A trion with unlike holes: a lower bound from the local energy, built term by term

Particles 1, 2 and 3 move with masses 4, 80 and 1 and charges 1, 1 and −1, and their centre of mass is at rest. The distances of 1 and 2 from 3 are a and b, and from each other u. Throughout, ∇² stands for Σ∇ᵢ²/mᵢ and ∇f·∇g for Σ∇ᵢf·∇ᵢg/mᵢ, summed over the moving particles. E is the ground-state energy. In units with ħ = 1, in which the Coulomb energy of unit charges at unit distance is 1,
  H = −∇²/2 + V, with V = −1/a − 1/b + 1/u.
A large variational calculation gives E ≈ −0.504048 (computed), and the continuum starts at −40/81. The task is to prove a lower bound without a basis set.

The configurations are |a − b| ≤ u ≤ a + b. The cosines of the triangle's angles at 1, 2 and 3 are c₁ = (a² + u² − b²)/(2au), c₂ = (b² + u² − a²)/(2bu) and c = (a² + b² − u²)/(2ab). The lowest state is unique and has no nodes, so it is a function of a, b and u. With Δ = ∇²,
  |∇a|² = 5/4, |∇b|² = 81/80, |∇u|² = 21/80, ∇a·∇b = c, ∇a·∇u = c₁/4, ∇b·∇u = c₂/80, Δa = 5/(2a), Δb = 81/(40b), Δu = 21/(40u).

The local energy of φ = exp(−S) is
  W = Hφ/φ = V + ΔS/2 − |∇S|²/2.
For any state ψ of this form, integration by parts gives ⟨ψ|H − W|ψ⟩ = ∫|∇ψ − ψ∇φ/φ|²/2 ≥ 0, so E ≥ inf W (Barta's inequality). Here S must be finite inside the region. It may have cusps, but no kink across a surface, which would add a delta function to W. W is concave in the coefficients of S, so optimizing them is a convex problem with one constraint for each configuration, and only a few constraints are active. Adding a multiple of f to S changes W at the rate Δf/2 − ∇S·∇f. It can raise the best bound by at most its coefficient times the sum of these rates, weighted by the active constraints' Lagrange multipliers. Limits are for ε → 0⁺. Where W diverges, the constraint is that its leading coefficient is not negative, and the rates are those of that coefficient. The rates use the printed coefficients. Multipliers and optimized values are only computed. The multipliers add up to 1, apart from those where W diverges, and negligible ones are left out. “Proved” means that W ≥ the bound, with its denominators cleared, was verified rigorously for all configurations by Bernstein subdivision. Proved bounds are rounded down, and the gaps and their percentages come from the bounds and E as printed.

Start with S = αa + βb + γu, for which
  W = (5α − 4)/(4a) + (81β − 80)/(80b) + (21γ + 80)/(80u) − 5α²/8 − 81β²/160 − 21γ²/160 − αβc − αγc₁/4 − βγc₂/80.
With γ = 0, β = 1 and α = 0.8, E ≥ −1.71 is proved, which leaves a gap of 1.2 to the computed E.
At the optimum, the active constraints are:
  (1) a = 1/ε + 2, b = 2, u = 1/ε (particle 1 far away, in line on the same side of 3): W → −5α²/8 − αβ − αγ/4 − 81β²/160 + βγ/80 − 21γ²/160 + 81β/160 − 1/2, multiplier 0.5
  (2) a = 2, b = 1/ε + 2, u = 1/ε (particle 2 far away, in line on the same side of 3): W → −5α²/8 − αβ + αγ/4 − 81β²/160 − βγ/80 − 21γ²/160 + 5α/8 − 1/2, multiplier 0.5
  (3) a = 2 + ε, b = ε, u = 2 (particle 2 at 3, in line on the same side of 3): εW → 81β/80 − 1, multiplier 1.5
  (4) a = ε, b = 2 + ε, u = 2 (particle 1 at 3, in line on the same side of 3): εW → 5α/4 − 1, multiplier 1.3
Constraint (1) lies on a = 1/ε + ℓ, b = ℓ, u = 1/ε for some ℓ, where
  W → (81β − 80)/(80ℓ) − 5(α + 0.8β + 0.2γ)²/8 − 17(β − γ)²/160.

Each new term comes from a scan of simple ones, with constants sized from the variational wave function. Every candidate in turn is added, with all the coefficients roughly optimized, and one is picked by how much of the gap it closes, with a penalty for a long Δf. The other candidates shown are sampled afterwards, favouring those that gain, but leaving out any that beat it or nearly tie. Pairs of the candidates shown are tried too, though some may be skipped. A pair is kept only if it looks clearly better than those tried that include the term picked and have no tiny coefficient. The search also tries dropping a term that it added earlier, or changing any constant in it. These tries are reported only when they are adopted.

Round 1. About 180 candidates are tried for a term δf, including these:
  f = b/(20 + a + u), Δf = 81/(40b(20 + a + u)) − (80c + c₂)/(40(20 + a + u)²) − 5b/(2a(20 + a + u)²) − 21b/(40u(20 + a + u)²) + b(121 + 40c₁)/(40(20 + a + u)³).
  f = b/(10 + a + u), Δf = 81/(40b(10 + a + u)) − (80c + c₂)/(40(10 + a + u)²) − 5b/(2a(10 + a + u)²) − 21b/(40u(10 + a + u)²) + b(121 + 40c₁)/(40(10 + a + u)³).
  f = ab/(a + b), Δf = (81a⁴ + 80a³b + 80ab³ − 80abu² + 100b⁴)/(40ab(a + b)³).
One more from the sample is left out, because its weighted sum of rates is unreliable.
With all the coefficients optimized again:
  f | rates at (1), (2), (3), (4) | weighted sum | best δ | bound
  b/(20 + a + u) | 0, 0, 0.042, −0.0052 | 0.056 | no gain (meaning under about 1% of what is left to gain)
  b/(10 + a + u) | 0, 0, 0.072, −0.017 | 0.086 | no gain
  ab/(a + b) | −1.3, −1.4, 1.0, 1.3 | 1.8 | 0.23 | −1.29
Keep ab/(a + b), so that S = αa + βb + γu + δab/(a + b).
With δ = 0.23, γ = 0.1, β = 0.76 and α = 0.58, E ≥ −1.31 is proved, which leaves a gap of 0.81.
At the optimum, the active constraints are:
  (1) a = 1/ε² + 1/ε, b = 1/ε, u = 1/ε² (both far away, in line on the same side of 3): W → −5α²/8 − αβ − αγ/4 − αδ − 81β²/160 + βγ/80 − 81βδ/80 − 21γ²/160 + γδ/80 − 81δ²/160, multiplier 0.8
  (2) a = 1/ε, b = 1/ε² + 1/ε, u = 1/ε² (both far away, in line on the same side of 3): W → −5α²/8 − αβ + αγ/4 − 5αδ/4 − 81β²/160 − βγ/80 − βδ − 21γ²/160 + γδ/4 − 5δ²/8, multiplier 0.2
  (3) a = 2 + ε, b = ε, u = 2 (particle 2 at 3, in line on the same side of 3): εW → 81β/80 + 81δ/80 − 1, multiplier 1
  (4) a = 0.364ε, b = ε, u = 1.364ε (both at 3, in line on opposite sides of 3): the coefficient of 1/ε in W, multiplier 0.51

Round 2. About 180 candidates are tried for a term ηf, including these:
  f = u(a − b)/(2 + a + b).
  f = 1/(10 + a + u), Δf = −5/(2a(10 + a + u)²) − 21/(40u(10 + a + u)²) + (121 + 40c₁)/(40(10 + a + u)³).
  f = (a − b)²/(2 + a + b).
  f = a(b − u)/(5 + b + u).
  f = abu/(3 + a + b + u)².
  f = ln(2 + a + b), Δf = 5/(2a(2 + a + b)) + 81/(40b(2 + a + b)) − (181 + 160c)/(80(2 + a + b)²).
One more from the sample is left out, because its weighted sum of rates is unreliable.
With all the coefficients optimized again:
  f | rates at (1), (2), (3), (4) | weighted sum | best η | bound
  u(a − b)/(2 + a + b) | 3.0, −3.7, −0.76, 0 | 0.9 | no gain
  1/(10 + a + u) | 0, 0, 0, −0.036 | −0.018 | −79 | −0.85
  (a − b)²/(2 + a + b) | 3.0, 3.7, −1.3, 0 | 1.8 | no gain
  a(b − u)/(5 + b + u) | −1.4, 0, 0.37, 0 | −0.75 | no gain
  abu/(3 + a + b + u)² | −0.40, −0.44, 0.083, 0 | −0.33 | −0.86 | −1.27
  ln(2 + a + b) | 0, 0, 0.25, 2.2 | 1.4 | 1.5 | −0.74
Keep ln(2 + a + b), so that S = αa + βb + γu + δab/(a + b) + η ln(2 + a + b).
With η = 1.4, δ = 0.96, γ = 0.4, β = 0.16 and α = −0.06, E ≥ −0.75 is proved, which leaves a gap of 0.25.
At the optimum, the active constraints are:
  (1) a = 3.09, b = 0.62, u = 2.47 (in line on the same side of 3): multiplier 0.47
  (2) a = 0.65, b = 3.38, u = 2.73 (in line on the same side of 3): multiplier 0.26
  (3) a = 0.75, b = 0.72, u = 1.35 (133° apart as seen from 3): multiplier 0.19
  (4) a = 1/ε², b = 1/ε, u = 1/ε² + 1/ε (both far away, in line on opposite sides of 3): W → −5α²/8 + αβ − αγ/4 + αδ − 81β²/160 − βγ/80 − 81βδ/80 − 21γ²/160 − γδ/80 − 81δ²/160, multiplier 0.08

Round 3. About 170 candidates are tried for a term ζf, including these:
  f = abu/(30 + a + b + u)².
  f = (a − b)²/(1 + u), Δf = 5(a − b)/(a(1 + u)) − 81(a − b)/(20b(1 + u)) + (181 − 160c)/(40(1 + u)) − 21(a − b)²/(40u(1 + u)²) + (a − b)(c₂ − 20c₁)/(20(1 + u)²) + 21(a − b)²/(40(1 + u)³).
  f = ab/(20 + a + b)², Δf = 81a/(40b(20 + a + b)²) + 5b/(2a(20 + a + b)²) + 2c/(20 + a + b)² − a(81 + 40c)/(10(20 + a + b)³) − 2b(5 + 2c)/(20 + a + b)³ + 3ab(181 + 160c)/(40(20 + a + b)⁴).
  f = 1/(3 + a + u), Δf = −5/(2a(3 + a + u)²) − 21/(40u(3 + a + u)²) + (121 + 40c₁)/(40(3 + a + u)³).
With all the coefficients optimized again:
  f | rates at (1), (2), (3), (4) | weighted sum | best ζ | bound
  abu/(30 + a + b + u)² | 0.0020, 0.0034, 0.0013, −0.30 | −0.022 | −0.30 | −0.734
  (a − b)²/(1 + u) | −1.9, −2.3, 1.6, 4.7 | −0.81 | −0.18 | −0.612
  ab/(20 + a + b)² | 0.0017, 0.0028, 0.0019, 0 | 0.0019 | 21 | −0.711
  1/(3 + a + u) | 0.018, −0.014, −0.038, 0 | −0.0024 | no gain
Keep (a − b)²/(1 + u), so that S = αa + βb + γu + δab/(a + b) + η ln(2 + a + b) + ζ(a − b)²/(1 + u).
With ζ = −0.18, η = 0.6, δ = 0.15, γ = 0.1, β = 0.56 and α = 0.35, E ≥ −0.615 is proved, which leaves a gap of 0.11.
At the optimum, the active constraints are:
  (1) a = 2.85, b = 0.71, u = 2.6 (63° apart as seen from 3): multiplier 0.76
  (2) a = 1/ε², b = 1/ε, u = 1/ε² + 1/ε (both far away, in line on opposite sides of 3): multiplier 0.14
  (3) a = 0.77, b = 4.86, u = 4.09 (in line on the same side of 3): multiplier 0.1
  (4) a = ε², b = ε + ε², u = ε (both at 3, in line on the same side of 3): ε²W → 5α/4 + 5δ/4 + 5η/8 − 1, multiplier 0.094

Round 4. About 170 candidates are tried for a term κf, including these:
  f = (u − a)/(20 + a + u), Δf = −5/(2a(20 + a + u)) + 21/(40u(20 + a + u)) − 5(u − a)/(2a(20 + a + u)²) − 21(u − a)/(40u(20 + a + u)²) + 79/(40(20 + a + u)²) + (121 + 40c₁)(u − a)/(40(20 + a + u)³).
  f = ab/(2 + a + b), Δf = 81a/(40b(2 + a + b)) + 5b/(2a(2 + a + b)) + 2c/(2 + a + b) − a(81 + 40c)/(20(2 + a + b)²) − b(5 + 2c)/(2 + a + b)² + ab(181 + 160c)/(40(2 + a + b)³).
  f = ln(20 + a − b + u), Δf = 5/(2a(20 + a − b + u)) − 81/(40b(20 + a − b + u)) + 21/(40u(20 + a − b + u)) − (101 − 80c + 20c₁ − c₂)/(40(20 + a − b + u)²).
  f = bu/(3 + a + b + u).
  f = u²/(2 + a + b)², Δf = 63/(40(2 + a + b)²) − 5u²/(a(2 + a + b)³) − 81u²/(20b(2 + a + b)³) − u(20c₁ + c₂)/(10(2 + a + b)³) + 3u²(181 + 160c)/(40(2 + a + b)⁴).
  f = 1/(20 + b + u), Δf = −81/(40b(20 + b + u)²) − 21/(40u(20 + b + u)²) + (51 + c₂)/(20(20 + b + u)³).
With all the coefficients optimized again:
  f | rates at (1), (2), (3), (4) | weighted sum | best κ | bound
  (u − a)/(20 + a + u) | 0.016, 0, −0.0040, −0.063 | 0.0058 | 1.3 | −0.609
  ab/(2 + a + b) | 0.066, −1.1, 0.082, 0 | −0.096 | −0.25 | −0.597
  ln(20 + a − b + u) | −0.029, 0, 0.074, 0.063 | −0.0087 | −1.4 | −0.606
  bu/(3 + a + b + u) | 0.051, −0.55, −0.19, 0 | −0.057 | −0.31 | −0.601
  u²/(2 + a + b)² | 0.065, 0, 0.16, 0 | 0.065 | 0.56 | −0.582
  1/(20 + b + u) | −0.00049, 0, 0.00097, 0 | −0.00028 | −32 | −0.608
Keep u²/(2 + a + b)², so that S = αa + βb + γu + δab/(a + b) + η ln(2 + a + b) + ζ(a − b)²/(1 + u) + κu²/(2 + a + b)².
With κ = 0.56, ζ = −0.21, η = 0.76, δ = 0.02, γ = 0.03, β = 0.61 and α = 0.406, E ≥ −0.584 is proved, which leaves a gap of 0.080.

So far, S = 0.406a + 0.61b + 0.03u + 0.02ab/(a + b) + 0.76 ln(2 + a + b) − 0.21(a − b)²/(1 + u) + 0.56u²/(2 + a + b)²
gives E ≥ −0.584. The gap is 6.6% of the first one, and 780% of the binding energy. Optimized, all the terms give −0.582, and leaving out one that was added earlier would give:
  without ab/(a + b): −0.582
  without ln(2 + a + b): −1.26
  without (a − b)²/(1 + u): −0.71

The search went further. Those steps are left out, as each gained little or was not proved, but they did lead to a better bound. The best one proved is E ≥ −0.571, which leaves a gap of 0.067, and comes from
  S = 0.39a + 0.63b + 0.08u + 0.82 ln(2 + a + b) − 0.23(a − b)²/(1 + u) + 0.6u²/(2 + a + b)² + 0.02(a − b)³/(1 + u)².